One electron on the bare nuclei of C₂F₃N (SMILES N#CC(F)(F)F)

The 6 nuclei of C₂F₃N are fixed by this idealized Z-matrix, in bohr and degrees:
N1
C2 N1 2.2
C3 C2 2.75 N1 180
F4 C3 2.55 C2 111
F5 C3 2.55 C2 111 F4 120
F6 C3 2.55 C2 111 F4 −120
One nonrelativistic electron in ℝ³ has H = −½Δ − Σ Zᵢ/rᵢ in atomic units. We enclose the deepest levels of this ion, C₂F₃N⁴⁵⁺.

Bounds are rounded outwards (lower ones down, upper ones up). Percentages come from the printed numbers.

Near a nucleus Z, the other 5 attract by Φ + U₁ + U₂ + …, where the multipole Uₗ has the angular mean square (Mₗrˡ)²/(2l+1), so M₁ is the field. Its 1s level should be near e = −Z²/2 − Φ. Distances are shown rounded, but all sums use them unrounded.
N1: Φ = 6/2.2 + 6/4.95 + 3×9/6.33 ≈ 8.206, so e ≈ −32.706. The fields, 1.2 from C2, 0.24 from C3, 0.22 from F4, 0.22 from F5 and 1 more, combine to M₁ = 2.11; M₂ = 0.697 and M₃ = 0.276.
C2: Φ = 7/2.2 + 6/2.75 + 3×9/4.37 ≈ 11.543, so e ≈ −29.543. The fields, 1.4 from N1, 0.79 from C3, 0.47 from F4, 0.47 from F5 and 1 more, combine to M₁ = 0.533; M₂ = 1.13 and M₃ = 0.178.
C3: Φ = 7/4.95 + 6/2.75 + 3×9/2.55 ≈ 14.184, so e ≈ −32.184. The fields, 1.4 from F4, 1.4 from F5, 1.4 from F6, 0.79 from C2 and 1 more, combine to M₁ = 0.409; M₂ = 0.154 and M₃ = 0.564.
F4, F5 and F6: Φ = 7/6.33 + 6/4.37 + 6/2.55 + 2×9/4.12 ≈ 9.198, so e ≈ −49.698. The fields at F4, 0.92 from C3, 0.53 from F5, 0.53 from F6, 0.31 from C2 and 1 more, combine to M₁ = 2.15; M₂ = 0.526 and M₃ = 0.151.

Cutting space into disjoint balls and their exterior, with Neumann conditions, lowers every level. For a nucleus alone in a ball of radius d, the slopes of hydrogen's regular s and p solutions at Zd give floors, in units of Z²: F (d = 1.1) has its first two levels above −0.501×81 and −0.142×81; N (d = 0.8) has its first two levels above −0.503×49 and −0.181×49; C (d = 0.8) has its first two levels above −0.509×36 and −0.193×36. In C3's ball the others attract by at most Σ Z/(distance − 0.8) ≈ 7/4.15 + 6/1.95 + 3×9/1.75, which rounds up to 20.2. The exterior's potential is harmonic, so it is lowest on some ball's surface. For each ball, here are that attraction, the floors under its first two levels, and the floor under the potential on its surface.
ball | others | first | second | surface
N1 | 10.7 | −35.4 | −19.6 | −19.5
C2 | 15.7 | −34.1 | −22.7 | −23.2
C3 | 20.2 | −38.6 | −27.2 | −27.7
F4, F5, F6 | 13.3 | −53.9 | −24.9 | −21.5
So at most 6 levels lie under ρ = −27.7, set by C3's surface, and the ground energy is at least −53.9, against −1058 for the united atom.

With that count, Temple's lower bound lies about σ²/(−27.7 − e) under the energy of a trial function with variance σ². A plain 1s has σ² ≈ M₁²/Z² + 9M₂²/2Z⁴ + 45M₃²/Z⁶. The factor 1 + Σ Uₗ(1/(lZ²) + r/((l+1)Z)), over l ≤ L, cancels those multipoles and gains about 9M₁²/4Z⁴ + 15M₂²/2Z⁶ + 525M₃²/8Z⁸.
N1: σ² ≈ 2.11²/49 + 0.697²/534 + 0.276²/2614 ≈ 0.092, and with every remainder bounded it is at most 0.092, costing 0.092/5.01 = 0.018. Polarizing gains 0.0042 + 3.1×10⁻⁵ + 8.7×10⁻⁷, and leaves σ² ≤ 0.0016, 0.00021, 0.00016 for L = 1, 2, 3.
C2: σ² ≈ 0.533²/36 + 1.13²/288 + 0.178²/1037 ≈ 0.012, and with every remainder bounded it is at most 0.013, costing 0.013/1.84 = 0.0071. Polarizing gains 0.00049 + 0.00021 + 1.2×10⁻⁶, and leaves σ² ≤ 0.0048, 7.3×10⁻⁵, 5.7×10⁻⁵ for L = 1, 2, 3.
C3: σ² ≈ 0.409²/36 + 0.154²/288 + 0.564²/1037 ≈ 0.0050, and with every remainder bounded it is at most 0.0053, costing 0.0053/4.48 = 0.0012. Polarizing gains 0.00029 + 3.8×10⁻⁶ + 1.2×10⁻⁵, and leaves σ² ≤ 0.00046, 0.00038, 3.1×10⁻⁵ for L = 1, 2, 3.
F4, F5 and F6: σ² ≈ 2.15²/81 + 0.526²/1458 + 0.151²/11810 ≈ 0.057, and with every remainder bounded it is at most 0.058, costing 0.058/22.0 = 0.0026. Polarizing gains 0.0016 + 3.9×10⁻⁶ + 3.5×10⁻⁸, and leaves σ² ≤ 0.00029, 2.2×10⁻⁵, 1.9×10⁻⁵ for L = 1, 2, 3.

Lehmann's method treats the 6 functions together: if (H−λ)(H−ρ) is negative on the span of m of them, m levels lie between λ and ρ. Terms between sites are bounded by Cauchy–Schwarz. This and Ritz's upper bounds take 0.7 s of interval arithmetic. The table has each level's enclosure without polarization, its widths before rounding as L grows, and the best enclosure.
level | near | L=0 | widths at L=1, 2, 3 | best | width/Φ
1 | F4/F5/F6 | [−49.7002, −49.6975] | 1×10⁻⁵, 9×10⁻⁷, 8×10⁻⁷ | [−49.6991810, −49.6991802] | 9×10⁻⁶%
2 | F4/F5/F6 | [−49.7002, −49.6975] | 1×10⁻⁵, 9×10⁻⁷, 8×10⁻⁷ | [−49.6991810, −49.6991802] | 9×10⁻⁶%
3 | F4/F5/F6 | [−49.7002, −49.6975] | 1×10⁻⁵, 9×10⁻⁷, 8×10⁻⁷ | [−49.6991810, −49.6991802] | 9×10⁻⁶%
4 | N1 | [−32.725, −32.705] | 0.0003, 4×10⁻⁵, 3×10⁻⁵ | [−32.70996, −32.70992] | 0.0005%
5 | C3 | [−32.1854, −32.1841] | 0.0001, 9×10⁻⁵, 7×10⁻⁶ | [−32.184509, −32.184500] | 6×10⁻⁵%
6 | C2 | [−29.5500, −29.5430] | 0.003, 4×10⁻⁵, 3×10⁻⁵ | [−29.54381, −29.54376] | 0.0004%

F5 and F6, 4.12 apart, have an element of H − e of at most 2×10⁻⁹ between their functions. Levels 2 and 3 aren't resolved, and differ by at most 8.0×10⁻⁷. The C levels spread over at least 2.64, from C3 up to C2. To more digits N1's e is in [−32.7056967, −32.7056966], so level 4 lies between 0.00422 and 0.00427 below it. The balls' −53.9 was 8.5% too low.